Entropy of a five-state model with exclusions on the square lattice

Each site of the infinite square lattice is in one of the states a, b, c, d, e. Nearest neighbours must form one of the pairs aa, ab, ac, bd, ce, dd, de, in either order. All allowed configurations have weight 1. Bound κ = lim Z^(1/N), where Z sums these weights on a rectangle of N sites with free boundaries. The entropy per site is ln κ.

Bounds are rounded outwards (lower ones down, upper ones up), and the gaps between them come from the printed numbers.

Let λₙ and μₙ be the growth factors of Z per row on an open strip and on a cylinder, with rows of n sites. Building Z column by column instead uses a matrix S that is symmetric, because the weights are mirror symmetric. Rayleigh's principle for S, with half of a strip as trial vector, gives κ^(n−m) ≥ λₙ/λₘ for odd m < n, and tr Sⁿ gives κⁿ ≤ μₙ for even n (Calkin–Wilf).

Each growth factor is the top eigenvalue of a transfer matrix T. Rows equivalent under spatial symmetry or exchanging a with d and c with e form one class. Entry (i, j) sums the weights of all rows of class j that can follow one of class i. Rows that are forbidden, or that nothing can follow, are left out.

Strip of 1, on a, b, c: T = [1 1 1; 2 0 0; 1 0 1] has the characteristic factor x³ − 2x² − 2x + 2, so λ₁ ≈ 2.4812.
Strip of 2, on aa, ab, ac, ce: T = [1 2 2 0; 1 2 1 0; 1 1 1 1; 0 0 2 1] has the characteristic factor x³ − 6x² + 8x − 1, so λ₂ ≈ 4.1149. Closing it changes nothing, so μ₂ = λ₂.
Strip of 3, on aaa, aab, aac, aba, abd, aca, ace, bab, bac, cac, cec: T = [1 2 2 1 0 1 0 1 2 1 0; 1 1 1 1 1 1 0 0 0 0 0; 1 1 1 1 0 1 1 0 0 0 0; 1 2 2 0 0 0 0 2 2 1 0; 0 2 0 0 0 0 0 2 2 0 0; 1 2 2 0 0 0 0 1 2 1 1; 0 0 1 0 0 0 1 0 1 1 1; 1 0 0 2 2 1 0 0 0 0 0; 1 0 0 1 1 1 1 0 0 0 0; 1 0 0 1 0 1 2 0 0 0 1; 0 0 0 0 0 1 2 0 0 1 1] maps (16, 10, 9, 14, 8, 13, 5, 10, 8, 8, 5) to (115, 70, 67, 98, 56, 93, 35, 73, 56, 58, 36), so 70/10 ≤ λ₃ ≤ 67/9. Numerically, λ₃ ≈ 7.1424.
Cylinder of 3, on aaa, aab, aac: T = [1 3 3; 1 2 2; 1 2 2] has the characteristic factor x² − 5x − 2, so μ₃ = (5 + √33)/2 ≈ 5.3723.
Cylinder of 4, on aaaa, aaab, aaac, abab, abac, abdb, acac, acec, cece: T = [1 4 4 2 4 0 2 0 0; 1 3 3 1 2 1 1 0 0; 1 3 3 1 2 0 1 1 0; 1 2 2 2 2 2 1 0 0; 1 2 2 1 2 1 1 1 0; 0 2 0 2 2 2 0 0 0; 1 2 2 1 2 0 1 2 1; 0 0 1 0 1 0 1 3 1; 0 0 0 0 0 0 2 4 1] maps (53, 37, 36, 36, 32, 22, 32, 13, 11) to (609, 426, 417, 411, 366, 254, 368, 150, 127), so 411/36 ≤ μ₄ ≤ 417/36. Numerically, μ₄ ≈ 11.504.

Each eigenvalue lies between a Rayleigh quotient and the largest ratio (Tv)ᵢ/vᵢ of a positive vector (Collatz–Wielandt), and what follows uses those enclosures unrounded, or the exact values. The table takes the best m, and gives the least gap so far in ln κ over the entropy, Δ ≈ 0.59 per site. The time at n = 5 includes finding μ₅.
n | m | κ ≥ | κ ≤ | gap/Δ | time
2 | 1 | 1.6584 | 2.0286 | 34% | <0.01 s
3 | 1 | 1.6966 | – | 30% | <0.01 s
4 | 3 | 1.7704 | 1.8417 | 6.7% | 0.02 s
5 | 3 | 1.7790 | – | 5.9% | 0.07 s
6 | 5 | 1.7966 | 1.8170 | 1.9% | 0.5 s
7 | 5 | 1.7990 | – | 1.7% | 0.7 s
8 | 7 | 1.8042 | 1.8111 | 0.65% | 15 s

Parity matters here: μ₃^(1/3) = 1.751 is below κ. The trial vector may also weight the states a, b, c, d, e along each side of the strip: (3, 2, 2, 1, 1) lifts √(λ₃/λ₁) from 1.6966 to 1.8037, and (1, 1, 1, 0, 0) lifts √(λ₅/λ₃) from 1.7790 to 1.8073.

Altogether 1.8073 ≤ κ ≤ 1.8111, so 0.5918 ≤ ln κ ≤ 0.5940. With activities exp(∓0.2) for state b, μ₈ gives κ ≤ 1.7608 and κ ≤ 1.8755. By convexity, with κ ≥ 1.8073, its share ρ of the sites obeys 0.130 ≤ ρ ≤ 0.186.